A lower bound from overlapping impurity models for 1,1′-binaphthyl in the Hubbard model

The molecule is C₂₀H₁₄, with the SMILES c1ccc2c(-c3cccc4ccccc34)cccc2c1. Its 20 carbons, numbered in that order, have one π orbital each, and the 23 bonds are 1–2–…–15, 16–17–18–19–20, 1–20, 4–19, 5–16, 6–15 and 10–15. The Hamiltonian is H = −t Σ hᵢⱼ + U Σ nᵢ↑nᵢ↓, where hᵢⱼ = Σσ (c†ᵢσ cⱼσ + h.c.) hops along a bond. Here t = 1 and U = 1, so energies are in units of t.

We bound E₀, the lowest energy of this finite lattice model with 20 π electrons, by writing H as small impurity models plus free electrons.

Bounds are rounded outwards (lower ones down, upper ones up). Gaps and their percentages come from the printed numbers.

The Hückel levels are ±2.468, ±2.244, ±1.760, ±1.580, ±1.448, ±1.180, ±1 (twice), ±0.772 and ±0.443, so 20 free electrons close a shell below a gap of 0.886. The best determinant found gives −22.789 and a matrix-product state of bond dimension 320 gives E₀ ≤ −23.108. The difference, 0.319, serves as the correlation energy.

Let P be the spin-summed density matrix of free electrons at a temperature τ. For τ = 0.3, the best of seven tried for single atoms, the chemical potential is 0.00 and the occupations, each rounded from its full value, are over 1.99 (×2), 1.99 (×2), 1.98, 1.96, 1.93 (×2), 1.86, 1.63, 0.37, 0.14, 0.07 (×2), 0.04, 0.02, 0.01 (×2) and under 0.01 (×2). In P, atom i is tied to just one other orbital, its bath fᵢ ∝ Σ Pᵢⱼcⱼ over j ≠ i. Since n↑n↓ = 0.5(n − 1)² + 0.5(n − 1), we take from H, for each atom, the two-orbital piece 0.5(nᵢ − 1)² − vΣσ(c†ᵢσfᵢσ + h.c.), with fᵢ normalized. What remains has no interaction, and the lowest energies of all the parts add up to a lower bound, although the fᵢ overlap. A piece's lowest energy is 0.25 − √(0.0625 + 4v²). Below, fᵢ is row i of 100P, rounded and without its smallest entries, for the first of the equivalent atoms; v is tuned; and the slack is the piece's mean in the symmetry-averaged trial state less its bound.

atoms | fᵢ ∝ | v | energy ≥ | slack
1, 12 | 67c₂₀ + 61c₂ − 22c₄ − 11c₁₈ + 9c₁₆ + 4c₆ | 0.48 | −0.7421 | 0.015
2, 13 | 66c₃ + 61c₁ − 22c₁₉ − 10c₅ + 10c₁₇ + 3c₇ | 0.33 | −0.4558 | 0.026
3, 14 | 66c₂ + 57c₄ − 27c₂₀ − 10c₁₆ − 8c₆ + 3c₁₄ | 0.39 | −0.5691 | 0.021
4, 15 | 57c₃ + 51c₁₉ + 49c₅ − 22c₁ − 20c₁₇ − 9c₇ − 7c₁₅ + 5c₉ | 0.5 | −0.7808 | 0.018
5, 6 | 59c₁₆ + 49c₄ + 45c₆ − 23c₁₈ − 10c₂ − 8c₁₄ − 7c₈ − 4c₁₀ + 4c₁₂ | 0.34 | −0.4745 | 0.032
7, 16 | 63c₈ + 59c₆ − 21c₁₀ − 12c₁₆ − 10c₁₄ − 9c₄ + 9c₁₂ + 7c₁₈ + 3c₂ | 0.35 | −0.4934 | 0.027
8, 17 | 66c₉ + 63c₇ − 20c₁₅ − 12c₁₁ + 10c₁₃ − 7c₅ | 0.48 | −0.7421 | 0.015
9, 18 | 66c₈ + 54c₁₀ − 23c₆ − 11c₁₂ + 7c₁₆ + 5c₄ − 4c₁₈ | 0.25 | −0.3091 | 0.039
10, 19 | 55c₁₁ + 54c₉ + 51c₁₅ − 22c₁₃ − 21c₇ − 4c₅ | 0.69 | −1.1525 | 0.011
11, 20 | 67c₁₂ + 55c₁₀ − 27c₁₄ − 12c₈ | 0.31 | −0.4186 | 0.028

The 20 pieces add up to at least −12.276. H's one-body matrix less theirs has eigenvalues e = ±1.5783, ±1.2770, ±0.9173, ±0.7526, ±0.6188, ±0.3455, ±0.1020, ±0.0684, ±0.0571 and ±0.0032, and the remainder is Σ e(n − 1) over those orbitals. With 20 electrons Σ e(n − 1) is at least −11.441, so E₀ ≥ −11.441 − 12.276 = −23.717. The 20 pieces' slacks add up to 0.464, which is 76% of the 0.609 between this and the upper bound. The pieces take so much hopping that the gap at the Fermi level shrinks from 0.886 to 0.0064 in the remainder.

With P unrounded, τ sets how far the baths reach. A piece can also be a bond with its baths (orthogonalized to it and each other), any one-body terms and tuned shares of U. Each bound is found and verified in about 0.2 s for atoms and 1.2 s for bonds, and gaps are shares of the correlation energy.

τ | neighbours' share of Σ Pᵢⱼ², i ≠ j | E₀ ≥ from 20 atoms | gap | E₀ ≥ from 23 bonds | gap
0.1 | 86% | −23.863 | 237% | −23.303 | 61%
0.2 | 88% | −23.753 | 202% | −23.317 | 66%
0.3 | 90% | −23.690 | 182% | −23.336 | 71%
0.5 | 95% | −23.806 | 219% | −23.370 | 82%
0.7 | 97% | −24.059 | 298% | −23.429 | 101%
1 | 99% | −24.318 | 379% | −23.499 | 123%
2 | 99.9% | −24.606 | 470% | −23.579 | 148%

Without baths, the bounds and gaps are −27.790 (1468%) for atoms, −26.536 (1075%) for bonds, −24.947 (576%) for triples and −23.882 (243%) for connected sets of four. At best, −23.303 ≤ E₀ ≤ −23.108. At other U, the best of those temperatures give:

U | best determinant | E₀ ≤ | τ | E₀ ≥ from atoms | gap | τ | E₀ ≥ from bonds | gap
0.5 | −25.289 | −25.368 | 0.2 | −25.555 | 237% | 0.1 | −25.418 | 63%
2 | −17.789 | −19.080 | 0.5 | −20.602 | 118% | 0.7 | −19.652 | 44%
4 | −10.631 | −13.061 | 1 | −16.010 | 121% | 1 | −14.088 | 42%
8 | −5.629 | −7.324 | 2 | −10.387 | 181% | 2 | −8.283 | 57%